Lehmann's bounds on two ¹A₁ levels of Li₂⁴⁺ beside a charge −1/2 (isosceles triangle with apex angle 90°, R = 1.25 bohr)

Two electrons move in the continuum around fixed point charges: Li(1) and Li(2) are each a distance R from X, at an angle of 90°, where R = 1.25. In atomic units Ĥ = h₁ + h₂ + 1/r₁₂, with h = −∇²/2 − 3/r_Li(1) + (1/2)/r_X − 3/r_Li(2). Energies omit the Coulomb energy among the centres, −2·(3/2)/1.25 + 9/1.7678 ≈ 2.691. The point group is C2v, with Li(1) at (0, 0.88, −0.07), X at (0, 0, 0.82) and Li(2) at (0, −0.88, −0.07). In the sector ¹A₁ (totally symmetric), the levels are E₀ ≤ E₁ ≤ …, with each multiplet counted once. Enclose the lowest few together.

Energy bounds are rounded outwards (lower ones and ρ down, upper ones up), and certified gaps are rounded up. The height above E₀ and its percentage come from the printed bounds.

The states of h below −1.14 are counted by the eigenvalues above 1 of its Birman–Schwinger kernel. Expanding that in 1518 Sturmians, with a bound on the rest, shows that eigenvalue number 15 is at most 0.98, so there are only 14: 7×a₁ + 3×b₂ + 3×b₁ + a₂. Gaussian orbitals |i⟩ approximate those, and 3×a₁ + 3×b₂ + a₂ + b₁ more allow for correlation. Bounds on their residuals prove h ≥ Σ eᵢ|i⟩⟨i| − 1.14(1 − P), where P projects on all 22. These are the main ones used below, with their radius about the centre of |charge|, their mean inverse distance from each kind of centre (which shows where they sit) and their e:

orbital | √⟨r²⟩ | ⟨1/r_Li(1)⟩ | ⟨1/r_X⟩ | e
1a₁ | 1.00 | 1.74 | 0.83 | −5.959
1b₂ | 1.06 | 1.85 | 0.78 | −5.649
2a₁ | 1.50 | 0.82 | 0.59 | −2.503
3a₁ | 1.5 | 0.83 | 0.96 | −2.273
4a₁ | 2.2 | 0.61 | 0.55 | −2.067
2b₂ | 2.4 | 0.61 | 0.44 | −1.877
3b₂ | 2.0 | 0.63 | 0.59 | −1.762

Without repulsion a configuration has its bare energy, the sum of its e. A state with an electron outside P is only known to lie above −5.959 − 1.14 = −7.099, a ceiling on every bound from these orbitals. Bazley's projection restores part of the repulsion: by Cauchy–Schwarz, 1/r₁₂ is at least the operator that is (Q r₁₂ Q)⁻¹ on a set Q of configurations and 0 elsewhere, so that replacement lowers every level.

Alone in Q, a configuration is lifted by 1/⟨r₁₂⟩, which is less than its true ⟨1/r₁₂⟩, while the others stay at their bare energies. The lowest few are:

sector | configuration | bare | ⟨r₁₂⟩ | bare + 1/⟨r₁₂⟩ | ⟨1/r₁₂⟩
¹A₁ | (1a₁)² | −5.959 − 5.959 = −11.918 | 1.251 | −11.12 | 1.21
¹A₁ | (1b₂)² | −5.649 − 5.649 = −11.298 | 1.303 | −10.53 | 1.27
¹A₁ | 1a₁ 2a₁ | −5.959 − 2.503 = −8.462 | 1.588 | −7.83 | 0.849
¹A₁ | 1a₁ 3a₁ | −5.959 − 2.273 = −8.232 | 1.614 | −7.61 | 0.865
¹A₁ | 1a₁ 4a₁ | −5.959 − 2.067 = −8.026 | 2.216 | −7.57 | 0.606
¹A₁ | 1b₂ 2b₂ | −5.649 − 1.877 = −7.526 | 2.357 | −7.10 | 0.602
¹A₁ | 1b₂ 3b₂ | −5.649 − 1.762 = −7.411 | 2.076 | −6.93 | 0.653

That projection supplies a ρ ≤ Eₙ. Take the lowest n Ritz functions ψ of K correlated Gaussians, with upper bounds λ and residuals r = (Ĥ − λ)ψ. If their matrix of (Ĥ − x)(Ĥ − ρ) has k negative eigenvalues, then at least k levels lie between x and ρ, so Eₙ₋ₖ > x. That is Lehmann's bound. Even with half its kinetic energy, h is certified to stay above −11.7. So with T the electrons' kinetic energy and any s > 0, Ĥ + c ≥ (T + s)/2 for c = 23.4 + s/2. Dividing the product by Ĥ + c gives a weighted bound, in which (ρ + c)μ takes the place of ‖r‖² when x is near λ, for a certified μ ≥ 2⟨r|(T + s)⁻¹|r⟩. For comparison, "one by one" estimates the gap from applying that to single functions from the top down, each taking as its ρ the better of the result for the level above and Bazley's bound on it.

¹A₁ has 10·11/2 (a₁⊗a₁) + 6·7/2 (b₂⊗b₂) + 4·5/2 (b₁⊗b₁) + 2·3/2 (a₂⊗a₂) = 89 configurations. With Q made from the lowest orbitals:

orbitals | size of Q | E₀ ≥ | E₁ ≥ | E₂ ≥
1 | 1 | −11.298 | −11.119 | −8.462
2 | 2 | −11.153 | −10.138 | −8.462
3 | 4 | −11.151 | −10.122 | −8.232
4 | 5 | −11.151 | −10.121 | −8.232
6 | 12 | −11.138 | −10.097 | −7.821
9 | 18 | −11.138 | −10.077 | −7.812
14 | 41 | −11.137 | −10.068 | −7.796
18 | 60 | −11.123 | −10.032 | −7.786
22 | 89 | −11.117 | −9.937 | −7.766

Take n = 2, ρ = −7.766, s = 5 and c = 25.9. In brackets is each Ritz value's gap to its weighted lower bound, with both rounded outwards:

K | λ₀ | λ₁ | seconds
8 | −11.083 (0.296) | −9.711 (1.229) | 0.3
16 | −11.097 (0.076) | −9.783 (0.169) | 0.7
32 | −11.102 (0.014) | −9.790 (0.032) | 1.8
64 | −11.1031 (0.0016) | −9.7920 (0.0030) | 6.0
128 | −11.10322 (0.00015) | −9.79221 (0.00037) | 19
256 | −11.103236 (0.000022) | −9.792228 (0.000067) | 65

At K = 256, the certified gaps compare with the estimates from the matrix's diagonal alone:

level | ‖r‖²/(ρ − λ) | unweighted gap | μ(ρ + c)/(ρ − λ) | weighted gap | one by one
E₀ | 0.407/3.337236 ≈ 0.12 | 0.13 | 3.88×10⁻⁶·18.134/3.337236 ≈ 2.1×10⁻⁵ | 0.000022 | 4.8×10⁻⁵
E₁ | 0.429/2.026228 ≈ 0.21 | 0.22 | 7.35×10⁻⁶·18.134/2.026228 ≈ 6.6×10⁻⁵ | 0.000067 | 6.6×10⁻⁵

level | leading configurations (uncertified) | best enclosure | height above E₀
E₀ | (1a₁)² 73%, (1b₂)² 26% | [−11.103258, −11.103236] | —
E₁ | (1b₂)² 71%, (1a₁)² 25% | [−9.792295, −9.792228] | [1.310941, 1.311030] (±0.0034%)